Weighted cluster bounds for the attractive Hubbard model on the square lattice with diagonal bonds at n = 1

Spin-½ electrons move on an infinite two-dimensional lattice. The bond vectors, in the lattice basis, are of two types:
  α (sides): (1,0), (0,1), with t = 1
  β (diagonals): (1,1), (1,−1), with t = 0.5
Each site has eight bonds.

  H = −Σ_bonds t T_ij + Σ_sites U d_i,

with T_ij = Σ_σ (c†_iσ c_jσ + h.c.), n_i = n_i↑ + n_i↓ and d_i = n_i↑ n_i↓. Here U = −8. There is n = 1 electron per site, and e is the ground-state energy per site. How well do clusters of 2 to 8 sites, and stars, bound e from below?

Bounds are rounded outwards (lower ones down, upper ones up), and levels are rounded down unless marked “about”. Unless stated otherwise, gaps and percentages come from the printed numbers.

Single bonds. Sharing each site's terms equally among its bonds writes H − μ Σ n_i, with μ = −2, as a sum of two-site operators h.
  α, 2 per cell: h = −T_12 − (d_1 + d_2) + 0.25(n_1 + n_2). Its covalent and even ionic singlets form [[0.5, −2], [−2, −0.5]]. With N = 0 to 4 electrons the lowest levels are 0, −0.75, −0.5√17 ≥ −2.0616, −1.25 and −1.
  β, 2 per cell: h = −0.5 T_12 − (d_1 + d_2) + 0.25(n_1 + n_2). Its covalent and even ionic singlets form [[0.5, −1], [−1, −0.5]]. The levels are 0, −0.25, −0.5√5 ≥ −1.1181, −0.75 and −1.
A cell has ⟨Σ n_i⟩ = 1, so e ≥ 2 × (−2.0616) + 2 × (−1.1181) − 2 = −8.3594.

Stars. Give each site its own terms, with μ = −4, and half of each of its bonds. Its neighbours then enter through a single orbital 2, with hopping ½√(Σt²).
  Σt² = 4 × 1² + 4 × 0.5², so h = −√1.25 T_12 − 8 d_1 + 4 n_1, with lowest levels 0, 2 − 0.5√21 ≥ −0.2913, −1, 2 − 0.5√21 ≥ −0.2913 and 0 for N = 0 to 4.
So e ≥ −1.0000 − 4 = −5.0000.

Upper bounds come from trial states. Uncorrelated sites, filled at random so as to minimize just the on-site terms, have energy −4. A BCS state (on-site pair amplitudes up to 0.44) gives e ≤ −4.5529. Separate strips holding 3/4 of the bonds, in matrix-product states of bond dimension 120, give e ≤ −4.5083. A gap is the distance from a lower bound to −4.5529, relative to the energy −4 + 4.5529 = 0.5529 gained over the uncorrelated sites.

Anderson's clusters. Averaging a ground state over the lattice's symmetries keeps its energy and gives equivalent terms equal means. So if a cluster operator h has the same total coefficient, for each type of term, as one cell of H − μ Σ n_i, then e − μ = ⟨h⟩, which is at least the lowest level λ of h over all sectors of particle number and Sᶻ. Each bound has its own best μ, and a cluster's means refer to a mixture of the lowest states of h with the right density. The table gives the lower bound on e when each total is shared equally, and when the shares are optimized. Sites are named by position, so 10 is the site at (1,0).
row | sites | shape | bonds | largest sector | equal weights | optimized | gap | seconds
(a) | 00 01 10 | triangle | 2α 1β | 9 | −5.9241 | −5.9241 | 248% | <0.1
(b) | 00 01 10 11 | complete graph | 4α 2β | 36 | −5.2361 | −5.2361 | 124% | <0.1
(c) | 00 01 02 10 11 | five triangles | 5α 3β | 100 | −5.3031 | −5.1120 | 101% | 0.3
(d) | 00 01 02 10 11 12 | eight triangles | 7α 4β | 400 | −5.1138 | −4.9920 | 79% | 0.3
(e) | 01 02 10 11 12 20 21 | ten triangles | 8α 6β | 1225 | −5.0808 | −4.9418 | 70% | 0.9
(f) | 00 01 02 10 11 12 21 | ten triangles | 8α 6β | 1225 | −5.1193 | −4.9171 | 66% | 1
(g) | 00 01 02 10 11 12 20 21 | 13 triangles | 10α 7β | 4900 | −5.0442 | −4.8636 | 56% | 9
With equal weights (c) and (f) each lose to some smaller cluster. Optimized, (d) with 6 sites beats every equal-weight row.

Number the sites as listed, from 1. Row (c) has bonds α 12 14 23 25 45, β 15 24 35. Its optimized weights, at μ = −3.13, round to
  h = −0.49 T_12 − 0.3 T_14 − 0.23 T_23 − 0.56 T_25 − 0.42 T_45 − 0.39 T_15 − 0.45 T_24 − 0.16 T_35 − 1.08 d_1 − 3.55 d_2 + 0.09 d_3 − 1.07 d_4 − 2.39 d_5 + 0.36 n_1 + 1.51 n_2 − 0.04 n_3 + 0.36 n_4 + 0.94 n_5.
With 0, 1, 2, … electrons the lowest levels are about 0.00, −0.61, −1.89, −1.944, −1.982, −1.982, −1.983, −1.934, −1.91, −1.83, −1.74. The proved minimum gives e ≥ −1.9827 − 3.13 = −5.1127. A separate certificate, not shown, has less rounded coefficients, and its own minimum over all particle numbers gives −5.1120.

Row (d) has bonds α 12 14 23 25 36 45 56, β 15 24 26 35. Its optimized weights, at μ = −3.26, round to
  h = −1.2(T_12 + T_23 + T_45 + T_56)/4 − 0.24(T_14 + T_36)/2 − 0.56 T_25 − (T_15 + T_24 + T_26 + T_35)/4 − 1.72(d_1 + d_3 + d_4 + d_6)/4 − 6.28(d_2 + d_5)/2 + 0.58(n_1 + n_3 + n_4 + n_6)/4 + 2.68(n_2 + n_5)/2.
The levels are about 0.00, −0.46, −1.50, −1.52, −1.709, −1.58, −1.732, −1.58, −1.711, −1.51, −1.64, −1.35, −1.48. The proved minimum gives e ≥ −1.7320 − 3.26 = −4.9920.

Row (f) has bonds α 12 14 23 25 36 45 56 57, β 15 24 26 35 47 67. In its certificate, at μ = −3.33, h is the sum over rows of the coefficient times the average of the operators.
operators | equal share | mean at equal shares (uncertified) | optimized coefficient, rounded
T_ij on α bonds, total −2:
  T_12, T_23 | 1/4 | 0.78 | −0.43
  T_14, T_36 | 1/4 | 0.82 | −0.23
  T_25 | 1/8 | 0.58 | −0.5
  T_45, T_56 | 1/4 | 0.61 | −0.65
  T_57 | 1/8 | 0.76 | −0.19
T_ij on β bonds, total −1:
  T_15, T_35 | 1/3 | 0.40 | −0.51
  T_24, T_26 | 1/3 | 0.40 | −0.42
  T_47, T_67 | 1/3 | 0.42 | −0.07
d_i, total −8:
  d_1, d_3 | 2/7 | 0.50 | −0.83
  d_2 | 1/7 | 0.24 | −2.08
  d_4, d_6 | 2/7 | 0.38 | −1.21
  d_5 | 1/7 | 0.15 | −3.94
  d_7 | 1/7 | 0.71 | 0.06
n_i, total 3.33:
  n_1, n_3 | 2/7 | 1.17 | 0.31
  n_2 | 1/7 | 0.71 | 0.86
  n_4, n_6 | 2/7 | 0.94 | 0.46
  n_5 | 1/7 | 0.52 | 1.74
  n_7 | 1/7 | 1.55 | −0.04
The levels are about 0.00, −0.39, −1.34, −1.39, −1.51, −1.561, −1.588, −1.586, −1.588, −1.570, −1.553, −1.51, −1.48, −1.38, −1.34. The proved minimum gives e ≥ −1.5883 − 3.33 = −4.9183. A separate certificate with less rounded coefficients gives −4.9171. Equal weights let ⟨n_7⟩ exceed ⟨n_5⟩ by 1.03, and the optimum brings both to about 1.00.

Reweighting (f) gains 0.2022, or 36% of its gap at equal weights. By the unrounded bounds of separate runs, reweighting only d_i gives 28% of that gain, only n_i gives 25% and only T_ij gives 6%. Reweighting all but d_i gives 44%, all but n_i gives 55% and all but T_ij gives 30%.

The gap 0.3642 of (f) splits among the terms of H by the difference of their uncertified means:
term | coefficient per site | mean in the bound | in the best trial state | part of the gap
T_ij on α bonds | −2 | 0.5982 | 0.4105 | 0.375
T_ij on β bonds | −1 | 0.3819 | 0.1750 | 0.207
d_i | −8 | 0.4174 | 0.4446 | −0.218

Result: −4.8636 ≤ e ≤ −4.5529, a gap of 56%. The lower bound comes from row (g), by a separate certificate that is not shown.